Band bottom of a body-centred tetragonal array of quantum dots with space group I4/m

A particle in the infinite continuum has H = −∇²/(4π²) + V. The cell is spanned by perpendicular vectors of lengths 1, 1 and 1.25, with the extra translation (1/2, 1/2, 1/2). With centres in fractional coordinates, V = −6 in cubes of side 0.22 (parallel to the axes) centred at (0.15, 1/4, 0.35), (0.15, 1/4, 0.65), (1/4, 0.65, 0.15), (1/4, 0.65, 0.85), (1/4, 0.85, 0.35), (1/4, 0.85, 0.65), (0.35, 1/4, 0.15) and (0.35, 1/4, 0.85); and V = 0 elsewhere. Bound its least energy E₀.

Bounds are rounded outwards (lower ones down, upper ones up), and each term in a sum's upper bound is rounded up. Percentage widths come from the printed numbers.

The cubes fill f = 16×0.22³/1.25 ≈ 0.1363 of the cell. So ⟨V⟩ ≈ −0.8178, its variance is σ² ≈ 4.238, and −6 ≤ E₀ ≤ −0.817. Wave vectors are listed in the reciprocal basis, so exp(2πi G·r) is periodic for integers G = (h, j, l) with h + j + l even, and |G|² = h² + j² + 0.64l². The ground state is periodic, and every wave but the constant has kinetic energy t = |G|² ≥ 1.64. Temple's bound fails, since 1.64 − 6 doesn't exceed ⟨V⟩. Capping all those t at 1.64 lowers H to 1.64 + V minus 1.64 times the projector on the constant. So E is a lower bound if 1.64 + V − E is positive, with harmonic mean at least 1.64. At E = −4.649 that mean is 1/(0.1363/0.289 + 0.8637/6.289) ≈ 1.6421.

The Fourier coefficients are V(G) = V f F S, where F is the product of sin x/x at x = π × side × each Cartesian component of G, and S is the mean of exp(−2πi G·r) over the centres. Let w sum |V(G)|² over a set of equivalent G, so that by Parseval the w total σ². Among the first shells, it vanishes for (1, 1, 0) and (1, 1, 2). Off the constant, H ≥ t − 6, so by the Schur complement any E below −4.36 with Σ w/(t − 6 − E) ≤ ⟨V⟩ − E is a lower bound. Try E = −4.408, with F and w calculated from unrounded values:

G | count | t | F | S | w | w/(t − 1.592) ≤
(1, 0, 1) | 8 | 1.64 | 0.876 | −0.173 | 0.12251 | 2.5523
(0, 0, 2) | 2 | 2.56 | 0.808 | −0.309 | 0.083443 | 0.0863
(2, 0, 0) | 4 | 4 | 0.711 | −0.655 | 0.5787 | 0.2404
(2, 1, 1) | 8 | 5.64 | 0.622 | 0.452 | 0.4240 | 0.1048
(1, 2, 1) | 8 | 5.64 | 0.622 | −0.107 | 0.0236 | 0.0059
(2, 0, 2) | 8 | 6.56 | 0.574 | 0.202 | 0.0722 | 0.0146

The remaining 2.9335, or 69% of σ², has t ≥ 6.76 and adds at most 0.5677. The total, 3.5720, is under ⟨V⟩ − E ≥ 3.5902, so E₀ ≥ −4.408, which beats −4.649.

Now keep all waves below t = Λ, and write [g] for a function's matrix in them. Schur's bound subtracts ([V²] − [V]²)/(Λ − 6 − E) from [V]. Capping the kinetic energy at Λ replaces [V] by [1/(Λ + V − E)]⁻¹ − Λ + E, since a positive g is at least [1/g]⁻¹. Either way, E is a lower bound if t plus that matrix has no eigenvalue below E.

waves | Λ | Ritz (upper) | Schur | capped | width/(⟨V⟩ − E₀) | time
1 | 1.64 | −0.81 | −5.31 | −4.65 | 502% | 3 ms
15 | 4 | −0.90 | −3.89 | −3.15 | 294% | 5 ms
59 | 8 | −1.22 | −2.60 | −2.13 | 119% | 10 ms
161 | 16 | −1.52 | −1.82 | −1.75 | 30% | 36 ms
395 | 29 | −1.573 | −1.669 | −1.659 | 11% | 0.2 s
1001 | 52.8 | −1.583 | −1.624 | −1.621 | 5.0% | 2.4 s

So −1.621 ≤ E₀ ≤ −1.583. The table's percentages take ⟨V⟩ − E₀ as 0.7652. From 161 waves on, the width falls about as Λ^−1.5. The Ritz state has kinetic energy 0.99, and 43% of its weight in the cubes, which fill 14%.

Second-order perturbation theory has Σw/t ≈ 0.0747 + 0.0326 + 0.1447 + 0.0752 + 0.0042 + 0.0110, plus at most 0.4340. Its energy, in [−1.595, −1.160], isn't placed on either side of E₀ by these bounds.

At other strengths:

V scaled by | ⟨V⟩ | capped, one wave | E₀ from 395 waves
−1 | 0.818 | 0.179 | [0.474, 0.495]
0.25 | −0.204 | −0.514 | [−0.2426, −0.2392]
1 | −0.818 | −4.649 | [−1.659, −1.573]
4 | −3.271 | −22.598 | [−15.8, −14.6]